Glauber dynamics of a lattice gas on the diamond chain

Every site of the diamond chain (each hub site has 4 slanted bonds; each side site has 2 slanted bonds and 1 vertical bond) has a particle (●) or none (○). A configuration's weight has a factor 0 per slanted bond with both ends occupied, 2 per vertical bond with both ends occupied, 3/2 per particle on hub sites and 1/4 per particle on side sites. At rate 1 each site is redrawn given the rest. Bound the generator's least nonzero decay rate Δ, for all large periodic systems whose length is a multiple of 6 cells.

All bounds and ranges are rounded outwards (lower limits down, upper ones up). The percentage width comes from the printed bounds.

Dobrushin's bound. A one-site difference between two coupled copies heals at rate 1. It spreads to a neighbour no faster than its influence, the total variation by which it changes that neighbour's law. So Δ ≥ 1 − Σ influence. Throughout, outside neighbours are treated as independent, even if shared or adjacent, which only adds cases. A site's law, as one neighbour (the partner) changes, with one row for each value of its odds:
other neighbours | odds ●:○ without the partner | P(●) if the partner is ●, ○ | influence
hub site, slanted bond:
slanted ●●● | 0:1 | 0, 0 | 0
slanted ○○○ | 3:2 | 0, 3/5 | 3/5
side site, slanted bond:
slanted ●, vertical ● | 0:1 | 0, 0 | 0
slanted ○, vertical ● | 1:2 | 0, 1/3 | 1/3
slanted ○, vertical ○ | 1:4 | 0, 1/5 | 1/5
side site, vertical bond:
slanted ●● | 0:1 | 0, 0 | 0
slanted ○○ | 1:4 | 1/3, 1/5 | 2/15
Here 1 − max(4·1/3, 2·3/5 + 1·2/15) is −1/3, so it fails.

Pairs. Minus the generator is a sum H of projectors hₓ = 1 − (conditional average over site x), which commute unless adjacent, so H² ≥ H + Σ{h,h′} over bonds. Also {h,h′} ≥ −c(th + h′/t) for any t > 0, with c the two sites' maximal correlation given the rest. The largest distinct values:
bond | their odds without each other | joint weights | c²
slanted | 3:2, 1:2 | [[0,3], [1,2]] | 3²/(3·3·1·5) = 1/5
slanted | 3:2, 1:4 | [[0,6], [1,4]] | 6²/(6·5·1·10) = 3/25
vertical | 1:4, 1:4 | [[1,2], [2,8]] | 4²/(3·10·3·10) = 4/225
So c ≤ 0.4473 on slanted bonds and 2/15 on vertical bonds. Then weighting hub and side sites 4:3 multiplies each term by the neighbour's weight over the site's, and 1 − max(3·0.4473, (8/3)·0.4473 + 1·2/15) is about −0.34, so it fails.

Clusters. A semidefinite program shares the products in H² among the bonds and the connected sets of k sites, so that each set's Σb{h,h′} + Σah is ≥ 0 for every boundary. Then Δ ≥ 1 − Σa, summed over the sets that contain a site.
k | shapes | boundary cases | Δ ≥ (each a constant) | Δ ≥ (each a depends on the neighbours) | unknowns in the latter | seconds
2 | 2 | 7 | fails (≈ −0.33) | fails (≈ −0.17) | 5 | 0.01
3 | 3 | 29 | 0.0496 | 0.136 | 20 | 0.02
4 | 3 | 51 | 0.271 | 0.271 | 32 | 0.08
5 | 5 | 111 | 0.290 | 0.290 | 58 | 0.4
Without the positive products of non-neighbours, k = 5 gives 0.0917.

Upper bound. Δ ≤ ⟨H²⟩/⟨H⟩ for any test function. Take Σεₓuₓ, with u = 1, 0 on ●, ○ and ε changing sign across slanted bonds only, of size 2:3 on hub and side sites. With dₓ = hₓuₓ, the ratio is 1 + 2Σ_bonds Re(ε*ε′)⟨dd′⟩/Σ_sites |ε|²⟨d²⟩. Each average lies between its extremes over all boundary conditions of a surrounding patch:
patch | ⟨d²⟩ hub | ⟨d²⟩ side | ⟨dd′⟩ slanted | ⟨dd′⟩ vertical | Δ ≤
6 sites (0.02 s) | 0.144 to 0.219 | 0.041 to 0.112 | 0.0135 to 0.0385 | −0.0149 to −0.0054 | 0.743
10 sites (0.03 s) | 0.164 to 0.196 | 0.0518 to 0.0656 | 0.0152 to 0.0198 | −0.00874 to −0.00691 | 0.566
14 sites (0.04 s) | 0.184 to 0.191 | 0.0518 to 0.0548 | 0.017 to 0.0195 | −0.00731 to −0.00691 | 0.463
20 sites (0.6 s) | 0.1891 to 0.1899 | 0.0531 to 0.0536 | 0.0174 to 0.0178 | −0.00715 to −0.00709 | 0.442
Per cell, the last is 1 + (−48·0.0174 − 18·0.00709)/(4·0.1899 + 18·0.0536). So 0.290 ≤ Δ ≤ 0.442, a width of 34% of the upper bound.